Building a superpotential for a sum of two powers, one function at a time

In the continuum in three dimensions, H = −∇² + V(r) (ħ = 1, mass ½), with V(r) = r − 0.2/√r. Bound the lowest level E with ℓ = 0 and with ℓ = 1 by factorizing H. Errors are relative to the kinetic energy.

Bounds are rounded outwards (lower ones down, upper ones up). Errors come from the printed numbers, unless stated otherwise.

For ℓ = 0 and any φ(r), let A = d/dr − 1/r + φ. On reduced radial functions H = A†A + L, where L = V + φ′ + 2φ/r − φ², so E ≥ inf L (Barta), as A†A ≥ 0. If the solution of Au = 0 has a finite norm and energy, it gives the upper bound ⟨L⟩. Maximizing inf L is a convex problem. Of 33 candidate terms, each step adds the one that does best and can be rounded and proved in interval arithmetic, with near ties going to the shorter formula. A few of the others, picked by rank, are compared with it, using unrounded and uncertified optima. The tables give each step's bounds, L at a few radii, and the time to round and prove the lower bound. Errors are measured from the middle of the node count's interval.

1. Alone, √r leaves an error of 17%. Using √(0.5 + r) instead would make it 1.6 times as large, and using a constant instead would make it 3.3 times as large. With φ = 0.7√r, L = 1.55/√r + 0.51r ≥ 2.022, tightest at r ≈ 1.3. Here u = r exp(−7r^(3/2)/15).
2. Adding r/√(25 + r²) removes 89% of the error. That gain would be 99% as large with r/(25 + r²), under 1% with e^(−r) and under 1% with 1/r. With φ = 0.35√r + 1.55r/√(25 + r²), L = 0.675/√r + 0.8775r + 4.65/√(25 + r²) − 1.085r^(3/2)/√(25 + r²) − 2.4025r²/(25 + r²) − 1.55r²/(25 + r²)^(3/2) ≥ 2.146, tightest at r ≈ 1.0 and 2.9. Here u = r exp(−7r^(3/2)/30 − 1.55√(25 + r²)).
3. Adding r/√(1 + r²) removes 86% of the error. That gain would be 90% as large with r e^(−r), under 1% with √(5 + r) and under 1% with 1/r. With φ = 0.145√r + 1.87r/√(25 + r²) + 0.1813r/√(1 + r²), φ′ = 0.0725/√r + 46.75/(25 + r²)^(3/2) + 0.1813/(1 + r²)^(3/2) and L ≥ 2.1595, tightest at r ≈ 0.43, 1.0 and 2.2.

A validated node count gives 2.1617654 < E < 2.1617655, with a kinetic energy near 0.809.
step | lower | error | upper | error | L(0.2) | L(0.82) | L(1.5) | L(2.2) | L(4) | time
1 | 2.022 | 17% | 2.1709 | 1.1% | 3.568 | 2.130 | 2.031 | 2.167 | 2.815 | 6 ms
2 | 2.146 | 1.9% | 2.16197 | 0.025% | 2.590 | 2.153 | 2.153 | 2.153 | 2.186 | 30 ms
3 | 2.1595 | 0.28% | 2.161813 | 0.0059% | 2.1797 | 2.1599 | 2.1603 | 2.1597 | 2.2638 | 80 ms

Refitting without one term multiplies the final unrounded error by ∞ (√r), 46 (r/√(25 + r²)) and 6.8 (r/√(1 + r²)). At step 3 the dual optimum (uncertified), the lowest-energy distribution that these terms can't rule out, puts probabilities 0.0834, 0.4493 and 0.4673 at r ≈ 0.4186, 1.036 and 2.205. Its ⟨r⟩ ≈ 1.53 and ⟨V⟩ ≈ 1.35 compare with the true 1.53 and 1.35.

For ℓ = 1, L = V + φ′ + 4φ/r − φ².

1. Alone, √r leaves an error of 11%. Using √(0.5 + r) instead would make it 1.4 times as large, and using a constant instead would make it 3.2 times as large. With φ = 0.7√r, L = 2.95/√r + 0.51r ≥ 3.1, tightest at r ≈ 2.0. Here u = r² exp(−7r^(3/2)/15).
2. Adding r e^(−0.1r) removes 95% of the error. That gain would be 99% as large with r e^(−0.01r²). With φ = 0.15√r + 0.466r e^(−0.1r), L = 0.475/√r + 0.9775r + 2.33e^(−0.1r) − 0.0466r e^(−0.1r) − 0.1398r^(3/2) e^(−0.1r) − 0.217156r²e^(−0.2r) ≥ 3.2141, tightest at r ≈ 1.1 and 2.5. Here u = r² exp(−0.1r^(3/2) + 46.6e^(−0.1r) + 4.66r e^(−0.1r)).
3. Adding r/√(0.25 + r²) removes 57% of the error. That gain would be 54% as large with r/(100 + r²). With φ = √r + 0.033r e^(−0.1r) − 0.5037r/√(0.25 + r²), φ′ = 0.5/√r + 0.0033(10 − r)e^(−0.1r) − 1.0074/(1 + 4r²)^(3/2) and L ≥ 3.2177, tightest at r ≈ 1.1 and 2.7.

A validated node count gives 3.2204644 < E < 3.2204645, with a kinetic energy near 1.14.
step | lower | error | upper | error | L(0.6) | L(1.4) | L(2.2) | L(3) | L(5) | time
1 | 3.1 | 11% | 3.2288 | 0.73% | 4.11 | 3.21 | 3.11 | 3.23 | 3.87 | 7 ms
2 | 3.2141 | 0.56% | 3.22067 | 0.018% | 3.2372 | 3.2158 | 3.2153 | 3.2185 | 3.427 | 30 ms
3 | 3.2177 | 0.24% | 3.220491 | 0.0023% | 3.2957 | 3.2189 | 3.2184 | 3.2183 | 3.2441 | 70 ms

At step 3 the dual optimum (uncertified), the lowest-energy distribution that these terms can't rule out, puts probabilities 0.267 and 0.733 at r ≈ 1.12 and 2.61. Its ⟨r⟩ ≈ 2.21 and ⟨V⟩ ≈ 2.07 compare with the true 2.22 and 2.08.

These factorizations alone put the excitation energy between 1.0558 and 1.0610.